Bose–Bose mixture on the simple cubic lattice at filling 1 + 1

Each site of the infinite simple cubic lattice holds any number of bosons a and b, with n = n_a + n_b. A site has 6 neighbours.
H = −Σ_⟨ij⟩ K_ij + Σ u_i, with K_ij = a_i†a_j + b_i†b_j + h.c. and u = 15n_a(n_a − 1) + 15n_b(n_b − 1) + 15n_a n_b.
Bound e, the lowest energy per site at mean density ⟨n_a⟩ = 1 and ⟨n_b⟩ = 1.

Bounds and percentage ranges are rounded outwards (lower ends down, upper ends up). Gaps and other percentages come from the printed numbers.

Anderson's bound writes H as a sum of overlapping cluster Hamiltonians h, each at least its lowest level. A chemical potential handles the density: replacing u by v = u − 17.2n shifts e by −34.4. Each h conserves N = Σ n, so small N can be diagonalized (levels at or near the minimum are rounded down, to certified floors). For the tail of large N, h is bounded by a sum of one-site floors, since ±K_ij ≤ n_i + n_j, and minimizing over the composition gives u ≥ (45/4)n² − 15n.
A bond has h = −K₁₂ + (1/6)(v₁ + v₂). On |ab, ab⟩, |a², b²⟩, |ab², a⟩, |a²b, b⟩, |a²b², 0⟩ (symmetrized) it is [−97/15, 0, −2, −2, 0; 0, −22/15, −√2, −√2, 0; −2, −√2, −22/15, 0, −√2; −2, −√2, 0, −22/15, −√2; 0, 0, −√2, −√2, 128/15]. For N = 0…4 the lowest levels, with their (N_a, N_b), are 0, −3.867 (1, 0), −6.842 (1, 1), −7.9 (2, 1), −7.9027 (2, 2). For whole n the floor is 1.875n² − (191/30)n ≥ 3n − 337/30 on each end, so h ≥ 3N − 337/15, which is at least −7.4667 from N = 5 on. So e ≥ 34.4 + 3 × (−7.9027) ≥ 10.691.

Trial states bound e from above. The best Gutzwiller product of one-site states that was found has probabilities P(0), P(1), … ≈ 0.001, 0.092, 0.815, 0.090, 0.002, <0.001, … with |⟨a⟩| = 0.53 and |⟨b⟩| = 0.53. From its unrounded amplitudes, on-site energy 18.1357 and hopping −3.4106 give e ≤ 14.726. Products of clusters of 2 sites, holding 1/6 of the bonds, give 14.649. Those of 3 sites, holding 2/9 of the bonds, give 14.622. A pair gas starts from n = 2 everywhere, with energy 15. Exciting a bond to the normalized first-order correction to its two sites costs Δ = 30, with matrix element τ = 2√2. Let ψ be the square root of a distribution that excites disjoint bonds with weight y² each, y = 0.087. As ψ ≥ 0 and no off-diagonal element of H is positive, other hops can be dropped, and a bond that is excited with probability w adds at most w(Δ − 2τ/y). The monomer–dimer recursion gives w ≥ 0.0069958. With 3 bonds per site that adds at most −0.73500, so e ≤ 14.265.

In the table, a cluster's bonds first have equal weights within a class, each with its share of its ends. Then each u, n_a, n_b and bond gets its own weight. The chemical potential is optimized for every entry. Sectors up to the listed N are certified one by one, on symmetric states, which hold the lowest level by Perron–Frobenius. Gaps from the reweighted bounds to 14.265 are relative to T = 1.36, the size of the retained hopping energy in the pair gas.
clusters | sites | N ≤ | states in the largest sector | e ≥ (equal) | e ≥ (reweighted) | gap | seconds
bonds | 2 | 18 | 50 | 10.692 | 10.692 | 263% | 0.5
pairs of adjacent bonds | 3 | 9 | 162 | 11.796 | 12.013 | 166% | 0.7
4-rings | 4 | 12 | 952 | 12.380 | 12.380 | 139% | 1

At the optimum the 4-site cluster has N = 8. Thus 12.380 ≤ e ≤ 14.265, and the Gutzwiller bound is too high by 33% to 173% of T.

With the hopping scaled by s, using reweighted 4-rings:
s | e ≥ | Gutzwiller e ≤
1/4 | 14.848 | 15.001
1/2 | 14.383 | 15.001
3/4 | 13.570 | 15.001
5/4 | 10.814 | 13.487
3/2 | 8.926 | 11.762
2 | 4.491 | 7.591
As e is concave in s, the true hopping energy at s = 1 is at least (4.491 − 14.265)/1 = −9.774 and at most (14.265 − 14.848)/0.75 < −0.777.